Slowest relaxation of a stirred mixture of 3 species

N particles react by
2A ⇌ 2C, k = 4 forward, 1 back
A + B ⇌ 2C, k = 4 forward, 1 back
A + C ⇌ 2B, k = 1 forward, 2 back
at rates k·nn′/N, or k·n(n − 1)/N for like reactants. Bound the master equation's least nonzero decay rate Δ, over all compositions, as N → ∞.

All bounds are rounded outwards (lower ones down, upper ones up). The percentage width comes from the printed bounds.

Write dp/dt = −Hp/N. Detailed balance holds at A:B:C = 1:1:2, so H is similar to a sum of positive terms hᵢⱼ, one for each pair of particles. Two particles: H = [[8,0,−2], [0,4,−2], [−8,−4,4]] on AA,AB,CC; H = [[1,−4], [−1,4]] on AC,BB; and H = 0 on any other pair. So a pair term has norm at most 10.829.

Upper bounds. The fractions obey a′ = −8a² − 4ab − ac + 2b² + 3c², b′ = −4ab + 2ac − 4b² + c², c′ = 8a² + 8ab − ac + 2b² − 4c². Near an equilibrium, linear observables are eigenfunctions up to an error of order 1/√N, so each nonzero eigenvalue x of the linearized dynamics is at least Δ. Its matrix is minus the Jacobian. For example, by composition A:B:C,
1:1:2 has [[22,0,−11], [0,12,−6], [−22,−12,17]]/4, x(4x² − 51x + 132) = 0, so Δ ≤ (51 − √489)/8 ≤ 3.6109.

Lower bounds. H² sums products of pair terms that coincide (≥ 0), share one particle (T) or are disjoint (R ≥ 0). If T + tR ≥ κH for n particles and some fixed t, averaging over the n-subsets of N particles gives T + tR(n − 3)/(N − 3) ≥ κH(N − 2)/(n − 2). For large N the left side is at most H², so Δ ≥ κ/(n − 2). For n = 3, κ is the least generalized eigenvalue away from the zero mode. On the class of connected states on which H acts:
AAA,AAB,AAC,ABB,ABC,ACC,BBB,BBC,BCC,CCC: H = [[24,0,0,0,0,−2,0,0,0,0], [0,16,0,0,0,−2,0,0,−2,0], [0,0,10,−4,0,0,0,0,0,−6], [0,0,−2,12,0,0,0,0,−2,0], [0,0,0,0,5,0,−12,0,0,−6], [−24,−8,0,0,0,6,0,−4,0,0], [0,0,0,0,−1,0,12,0,0,0], [0,0,0,0,0,−2,0,4,0,0], [0,−8,0,−8,0,0,0,0,4,0], [0,0,−8,0,−4,0,0,0,0,12]], T = [[384,0,0,0,0,−36,0,8,0,0], [0,160,0,0,0,−28,0,8,−16,0], [0,0,66,−68,16,0,0,0,8,−60], [0,0,−34,100,0,0,0,0,−16,12], [0,0,32,0,32,0,−144,0,0,−54], [−432,−112,0,0,0,58,0,−20,16,0], [0,0,0,0,−12,0,96,0,0,6], [48,16,0,0,0,−10,0,4,0,0], [0,−64,16,−64,0,16,0,0,8,0], [0,0,−80,32,−36,0,48,0,0,96]], (κ⁴ − 21κ³ + 12κ² + 1104κ − 768)(κ⁵ − 21κ⁴ + 96κ³ + 420κ² − 2976κ + 1344) = 0, κ = −6.459
That proves nothing.

Lower bounds on Δ as n grows. Knabe's version uses only the n-particle gap ε and the pair term's norm, and the other columns are κ/(n − 2):
n | largest matrix | gap ε of H ≥ | Knabe (ε − 10.829)/(n − 2) | t = 0 | t = 1 | t = 100 | seconds
3 | 10 | 0.3588 | none | fails (≈ −6.5) | fails (≈ −6.5) | fails (≈ −6.5) | 0.01
4 | 15 | 1.628 | none | fails (≈ −4.3) | fails (≈ −2.6) | fails (≈ −0.56) | 0.01
5 | 21 | 3.608 | none | fails (≈ −2.3) | fails (≈ −0.94) | 3.589 | 0.01
7 | 36 | 9.313 | none | fails (≈ −0.97) | 0.648 | 3.6010 | 0.02
10 | 66 | 22.35 | 1.44 | fails (≈ −0.18) | 2.04 | 3.6053 | 0.03
15 | 136 | 49.75 | 2.99 | 0.345 | 3.41 | 3.6076 | 0.08
25 | 351 | 85.89 | 3.26 | 0.704 | 3.50 | 3.6090 | 0.6

So 3.6090 ≤ Δ ≤ 3.6109, a width of 0.053% of the upper bound. A worst state (uncertified) at n = 25, t = 100 has mean composition 25:27:48%, against 25:25:50% for the best equilibrium above.